Raising a 2-RDM bound without knowing the answer: 8 electrons in 7 orbitals of SiF⁺ at 2.40 Å

SiF⁺, with its nuclei 2.40 Å apart along z. We keep 8 electrons in 7 localized RHF/cc-pVDZ orbitals, and freeze the other 14. Filled in the mean field: 1 = σ(Si–F), 2 = px(F), 3 = py(F), 4 = s(Si). Empty: 5 = px(Si), 6 = py(Si), 7 = σ*(Si–F).

H = Σ h_pq E_pq + ½ Σ (pq|rs)(E_pq E_rs − δ_qr E_ps), where E_pq = a_p†a_q + b_p†b_q, and a and b annihilate up and down electrons. Our bounds are for this finite model, defined by these rounded integrals, with h_pq = h_qp, (pq|rs) = (qp|rs) = (rs|pq) and all others zero. Repulsion integrals under 2 were replaced by their mean field. All energies are in millihartree.
h11 = −4524, h22 = −4833, h33 = −4833, h44 = −2638, h55 = −2330, h66 = −2330, h77 = −3084, h14 = −138, h17 = 954, h25 = 281, h36 = 281, h47 = −280
(11|11) = 675, (11|22) = 667, (11|33) = 667, (11|44) = 254, (11|55) = 253, (11|66) = 253, (11|77) = 422, (22|22) = 873, (22|33) = 787, (22|44) = 200, (22|55) = 214, (22|66) = 211, (22|77) = 390, (33|33) = 873, (33|44) = 200, (33|55) = 211, (33|66) = 214, (33|77) = 390, (44|44) = 449, (44|55) = 384, (44|66) = 384, (44|77) = 343, (55|55) = 372, (55|66) = 331, (55|77) = 310, (66|66) = 372, (66|77) = 310, (77|77) = 376
(12|12) = 40, (13|13) = 40, (14|14) = 14, (15|15) = 5, (16|16) = 5, (17|17) = 142, (23|23) = 43, (25|25) = 12, (27|27) = 13, (36|36) = 12, (37|37) = 13, (45|45) = 81, (46|46) = 81, (47|47) = 58, (56|56) = 21, (57|57) = 19, (67|67) = 19
(11|14) = 23, (11|17) = −184, (11|25) = −47, (11|36) = −47, (11|47) = 56, (22|14) = 13, (22|17) = −230, (22|25) = −80, (22|36) = −69, (22|47) = 47, (33|14) = 13, (33|17) = −230, (33|25) = −69, (33|36) = −80, (33|47) = 47, (44|14) = −8, (44|17) = 70, (44|25) = 17, (44|36) = 17, (44|47) = −16, (55|14) = 2, (55|17) = 49, (55|25) = 15, (55|36) = 11, (55|47) = 8, (66|14) = 2, (66|17) = 49, (66|25) = 11, (66|36) = 15, (66|47) = 8, (77|14) = 12, (77|17) = −31, (77|25) = −11, (77|36) = −11, (77|47) = 24
(12|27) = −20, (12|45) = 5, (12|57) = 7, (13|37) = −20, (13|46) = 5, (13|67) = 7, (14|17) = 4, (14|47) = 28, (15|27) = 4, (15|45) = 2, (15|57) = 8, (16|37) = 4, (16|46) = 2, (16|67) = 8, (17|25) = 34, (17|36) = 34, (17|47) = −6, (23|26) = −5, (23|35) = −5, (23|56) = 2, (24|45) = 7, (24|57) = 2, (25|36) = 10, (26|56) = 2, (27|45) = 4, (34|46) = 7, (34|67) = 2, (35|56) = 2, (37|46) = 4, (45|57) = 10, (46|67) = 10

We want a good lower bound on the energy E of the lowest singlet, and will compare with a trial state only at the end. The variational 2-RDM (two-electron reduced density matrix) lower bound, or bootstrap, is a semidefinite program. Its unknowns are the one- and two-body moments (expectation values), and it minimizes ⟨H⟩ under conditions that the true state meets. The moments that it finds, the minimizer, need not be those of any state. They can be taken real, and averaged over spin rotations and the changes of orbitals' signs that leave H unchanged. We start with the sum rules ⟨N⟩ = 8, ⟨E_pq N⟩ = 8⟨E_pq⟩ and ⟨S²⟩ = 0, and with ⟨O†O⟩ ≥ 0 for every O that removes two electrons (the P condition), adds two (Q) or moves one (G). At each step we try further conditions, going on to larger ones, up to a limit, if none gains much. We shortlist them by their results, and from that list keep the cheapest that gains at least nine tenths as much as the best.

For orbital 1, say, α1 = a1†a1, β1 = b1†b1, α1′ = 1 − α1, n1 = E11, m1 = 2 − n1, S1 is its spin, and s1 projects on single occupation. Numbers are computed in floating point unless they are called proved. Proved bounds are rounded outwards. Unproved energies and gains can be off by 1 in their last digit, as we round them so that they add up. Working uses the printed numbers, an expectation value given without working uses the unrounded moments, and a 0 may be a small number rounded.

Step 1. P, Q and G give −20038.035. We show a few of the moments, rounded, in units of 10⁻⁴.
moment | meaning | minimizer
n7 | electrons in σ*(Si–F) | 1379
m1 | holes in σ(Si–F) | 1177
n5 | electrons in px(Si) | 1100
m1n7 | holes in σ(Si–F) times electrons in σ*(Si–F) | 1886
m4n5 | holes in s(Si) times electrons in px(Si) | 1169
m4n6 | holes in s(Si) times electrons in py(Si) | 1169
S2·S5 | spin correlation of px(F) and px(Si) | −388
S3·S6 | spin correlation of py(F) and py(Si) | −388
S1·S7 | spin correlation of σ(Si–F) and σ*(Si–F) | −317
E71² | a pair from σ(Si–F) to σ*(Si–F) | −2852
E54² | a pair from s(Si) to px(Si) | −2563
E64² | a pair from s(Si) to py(Si) | −2563

Erdahl's T1 condition is ⟨O†O + OO†⟩ ≥ 0 for any sum O of products of three annihilators. The three-body terms cancel. T2 is like T1, but for products of a creator followed by two annihilators. The negative eigenvalues of the whole T1 matrix, over spin orbitals, add up to −2782 in those units, with most weight on products of the orbitals 456 (16%), 147 (10%), 457 (4%) and 467 (4%). Those of T2 add up to −16981, led by 4†47 (3%), 7†45 (2%), 7†46 (2%) and 4†45 (2%).

To find the numbered tests, we scan thousands of simple inequalities at the minimizer, and pick a few that it breaks, favouring short ones with a large estimated gain.

(1) X = α2′ + α3′ + β6 − α6 takes integer values, so X(X − 1) ≥ 0.
⟨½X(X − 1)⟩ = ⟨α6 + α2′α3′ − α2′α6 + α2′β6 − α3′α6 + α3′β6 − α6β6⟩ = 550 + 12 − 86 + 24 − 361 + 102 − 302 = −61, which is impossible.

(2) This tests the amplitude for moving an electron from s(Si) to σ*(Si–F) with the T2 operators u = b4†a4a7, v = b7†a1a7 and w = b7†a4a7, writing (u,v) for ⟨u†v + vu†⟩.
(u,u) = ⟨α4β4′α7 + α4′β4α7′⟩ = ⟨α4′ − α4′β4′ − α4′α7 + β4′α7⟩ = 470 − 437 − 271 + 262 = 24
(v,v) = ⟨α1α7β7′ + α1′α7′β7⟩ = ⟨α7 − α1′α7 + α1′β7 − α7β7⟩ = 689 − 577 + 366 − 460 = 18
(w,w) = ⟨α4α7β7′ + α4′α7′β7⟩ = ⟨α7 − α4′α7 + α4′β7 − α7β7⟩ = 689 − 271 + 262 − 460 = 220
(u,v) = ⟨−a4†b7†b4a1⟩ = −17
(u,w) = ⟨b7†b4α4′ − b7†b4α7⟩ = −43 − 88 = −131
(v,w) = ⟨a4†a1α7 − a4†a1β7⟩ = 113 − 22 = 91
For O = 2u − v + w, (O,O) = 4(24) + 18 + 220 − 4(−17) + 4(−131) − 2(91) = −304, which is impossible.

T2′ extends T2 by letting each of its two squares add its own single annihilators, on any of the same orbitals, to O. Braces limit O to some orbitals. Three sets in braces give the orbitals for each of O's three factors. Doublet or quartet limits O to that spin. We can ask that a few orbitals have a positive reduced density matrix, with only the electron numbers and spins that the other orbitals can complete. Its higher moments are new unknowns, shared with any other condition on those orbitals.
A condition's cost is its number of Lagrange multipliers: one for an equation or inequality, and r(r + 1)/2 for each spin block with r rows, which makes 3724 for P, Q and G. Its least eigenvalue is that of its matrix at the current minimizer, in the moments' units, with a row for each distinct product of operators. Its gain is the rise in the bound when we add it and solve again. A density matrix has a row for each allowed state. Higher moments are chosen to make the least eigenvalue as large as possible, even where kept conditions share them.
To search for good orbitals for a type of condition, we estimate the gains of many choices, solve with up to three of the most promising, and list the best. Other candidates may just take the orbitals of a numbered test. In all we solve with 17 conditions, and list 8.
condition | cost | least eigenvalue | gain
(2) with any coefficients | 6 | −54 | 0.324
T2′ on {4,7} | 81 | −42 | 0.154
(1) for every choice of orbitals | 105 | – | 0.010
density matrix of {2,3,6} | 105 | −2.9 | 0.015
density matrix of {1,4,7} | 105 | −8.6 | 1.566
T2 on {1,4,7} | 423 | −104 | 1.139
doublet T1 on {6,7}{1,4,5,6}{1,4,5,7} | 528 | −140 | 0.870
T2 on {4,7}†{4,7}{1,2,4,5} | 570 | −72 | 1.133
We keep the density matrix of {1,4,7}, and the bound rises to −20036.469.

Step 2. From here on we mostly pick moments that have changed a lot, or that a test below depends on.
moment | meaning | last minimizer | minimizer
m4 | holes in s(Si) | 940 | 873
m1m4 | holes in σ(Si–F) times holes in s(Si) | 589 | 345
S2·S4 | spin correlation of px(F) and s(Si) | −15 | −47
S4·S5 | spin correlation of s(Si) and px(Si) | 19 | 41
E71E74 | electrons from σ(Si–F) to σ*(Si–F) and from s(Si) to σ*(Si–F) | −164 | 302

The negative eigenvalues of T1 add up to −3163, led by 456 (14%), 145 (7%), 146 (7%) and 457 (6%). Those of T2 add up to −18321, led by 5†46 (2%), 6†45 (2%), 4†45 (2%) and 4†46 (2%).

(3) The spin of px(Si) can couple to s(Si) only while that holds one electron, and S4·S5 is −¾ in a singlet and ¼ in a triplet. So S4·S5 ≤ ¼ s4.
⟨¼ s4 − S4·S5⟩ = ¼(85) − 41 = −19.75, which is impossible.

(4) The spin of s(Si) can't pair fully with px(F), py(F) and σ*(Si–F) at once. They have spin j ≤ 3/2, and its product with a spin ½ is at least −(j + 1)/2. So S4·(S2 + S3 + S7) ≥ −(5/4) s4.
⟨(5/4) s4 + S2·S4 + S3·S4 + S4·S7⟩ = (5/4)(85) + (−47) + (−47) + (−35) = −22.75, which is impossible.

We solve with 19 conditions, and list 11.
condition | cost | least eigenvalue | gain
(4) alone | 1 | – | 0.033
density matrix of {4,5} | 15 | −10 | 0.037
(3) for every choice of orbitals | 42 | – | 0.152
T2 on {4,7}†{1,4}{5,6} | 172 | −65 | 0.853
density matrices of all pairs | 315 | −10 | 0.158
doublet T1 on {5,7}{6,7}{2,3,4,7} | 325 | −127 | 0.640
T2 on {1,4,7} | 423 | 0.76 | 0.000
T2 on {4,6,7} | 423 | −69 | 0.161
T2′ on {4,6,7} | 606 | −77 | 0.164
density matrix of {4,5,6,7} | 902 | −3.9 | 3.233
density matrix of {2,3,4,7} | 902 | −1.1 | 1.185
The last addition has cut the gain of T2 on {1,4,7} from 1.139 to 0.000. We keep the density matrix of {4,5,6,7}, and the bound rises to −20033.236.

Step 3.
moment | meaning | last minimizer | minimizer
m2m4 | holes in px(F) times holes in s(Si) | 558 | 138
m3m4 | holes in py(F) times holes in s(Si) | 558 | 138
S5·S6 | spin correlation of px(Si) and py(Si) | 98 | 0
E41 | an electron from σ(Si–F) to s(Si) | 264 | 349
E71² | a pair from σ(Si–F) to σ*(Si–F) | −2788 | −2978

The negative eigenvalues of T1 add up to −608, led by 147 (13%), 145 (11%), 146 (11%) and 456 (5%). Those of T2 add up to −3313, led by 2†14 (3%), 3†14 (3%), 7†45 (3%) and 7†46 (3%).

We solve with 26 conditions, and list 12. From a long list like this one we also drop some at random, but never the best of all.
condition | cost | least eigenvalue | gain
T2 on {1,4,7}†{2,5}{4,7} | 378 | −18 | 0.061
T2 on {2,4,5} | 423 | −4.6 | 0.000
T2′ on {2,4,5} | 606 | −6.1 | 0.001
doublet T1 on {1,4,7}{1,4,7}{2,3,5,6} | 666 | −21 | 0.148
density matrix of {2,4,5,7} | 902 | −0.75 | 0.315
density matrix of {2,3,4,7} | 902 | 0.19 | 0.000
density matrices of {2,4,5,7} and {3,4,6,7} | 1804 | −0.75 | 0.844
T1 on {1,2,4,5,6,7} | 2695 | −25 | 0.131
quartet T2 on {1,2,4,5,7}†{1,3,4,5,7}{2,3,4,5,7} | 2850 | −16 | 0.219
T2 on {2,3,5,6}†{1,4,7}{2,3,5,6} | 5832 | −22 | 0.342
all of T1 | 6958 | −28 | 0.423
quartet T2 on {1,3,4,5,6,7}†{1,3,4,5,6,7}{2,3,4,5,6,7} | 8001 | −20 | 0.690
We keep the density matrices of {2,4,5,7} and {3,4,6,7}, and the bound rises to −20032.392.

Step 4.
moment | meaning | last minimizer | minimizer
m2n5 | holes in px(F) times electrons in px(Si) | 683 | 615
m3n6 | holes in py(F) times electrons in py(Si) | 683 | 615
n5n6 | electrons in px(Si) times electrons in py(Si) | 130 | 71
E71² | a pair from σ(Si–F) to σ*(Si–F) | −2978 | −2998
E71E25 | electrons from σ(Si–F) to σ*(Si–F) and from px(Si) to px(F) | 996 | 963

The negative eigenvalues of T1 add up to −150, led by 147 (28%), 256 (8%), 356 (8%) and 145 (5%). Those of T2 add up to −1149, led by 4†26 (3%), 4†35 (3%), 4†27 (3%) and 4†37 (3%).

We solve with 7 conditions, and list 6.
condition | cost | least eigenvalue | gain
T2 on {1,3,4,6}†{1,3,4}{4,6,7} | 2874 | −7.4 | 0.016
doublet T1 on {5,6,7}{1,4,5,6,7}{1,2,3,4,6,7} | 3240 | −14 | 0.039
doublet T1 | 6328 | −23 | 0.113
all of T1 | 6958 | −23 | 0.113
quartet T2 on {1,3,4,5,6,7}†{1,3,4,5,6,7}{2,3,4,5,6,7} | 8001 | −16 | 0.186
T2′ on {1,2,3,4,5,7}†{1,2,3,4}{4,5,6,7} | 24195 | −12 | 0.180
We keep quartet T2 on {1,3,4,5,6,7}†{1,3,4,5,6,7}{2,3,4,5,6,7}, and the bound rises to −20032.206.

We stop here, as the conditions' gains have become small next to their total so far.

How much is still missing? The bound has risen by 5.829, while the sum of T2's negative eigenvalues, in units of 10⁻⁴, has gone from −16981 to −382. But that sum can't see what T2 itself misses, so a small one doesn't mean a small gap. To know, we need an upper bound.
A configuration lists the number of electrons in each orbital. The upper bound comes from a trial state, here the lowest singlet eigenvector, at −20030.859. Its main configurations, with their weights rounded down, are 2222000 83.0%, 0222002 2.8%, 2122100 2.6%, 2212010 2.6%, 1122101 1.9%, 1212011 1.9%. So the gap was 7.176 and is now 1.347, with 81% of it closed.

These four additions cost 10812. Leaving out each addition in turn would lose 0.259, 0.602, 0.340 and 0.186. For comparison, P, Q and G would leave 4.194 with all of T1 at a cost of 6958, or 0.169 with all of T2′ at a cost of 74781.

For the conditions that we kept, the Lagrange multipliers write H as a constant plus terms with nonnegative expectation values (a sum-of-squares certificate, too long to print). Rounding them and the trial state, checking in exact arithmetic and rounding the result outwards proves −20032.207 ≤ E ≤ −20030.858.
Evaluating the certificate in the trial state shows where the remaining gap is, rounded so as to add up: 0.014 in P, 0.236 in Q, 0.396 in G, 0.084 in the density matrix of {1,4,7}, 0.214 in the density matrix of {4,5,6,7}, 0.242 in the density matrices of {2,4,5,7} and {3,4,6,7} and 0.161 in quartet T2 on {1,3,4,5,6,7}†{1,3,4,5,6,7}{2,3,4,5,6,7}.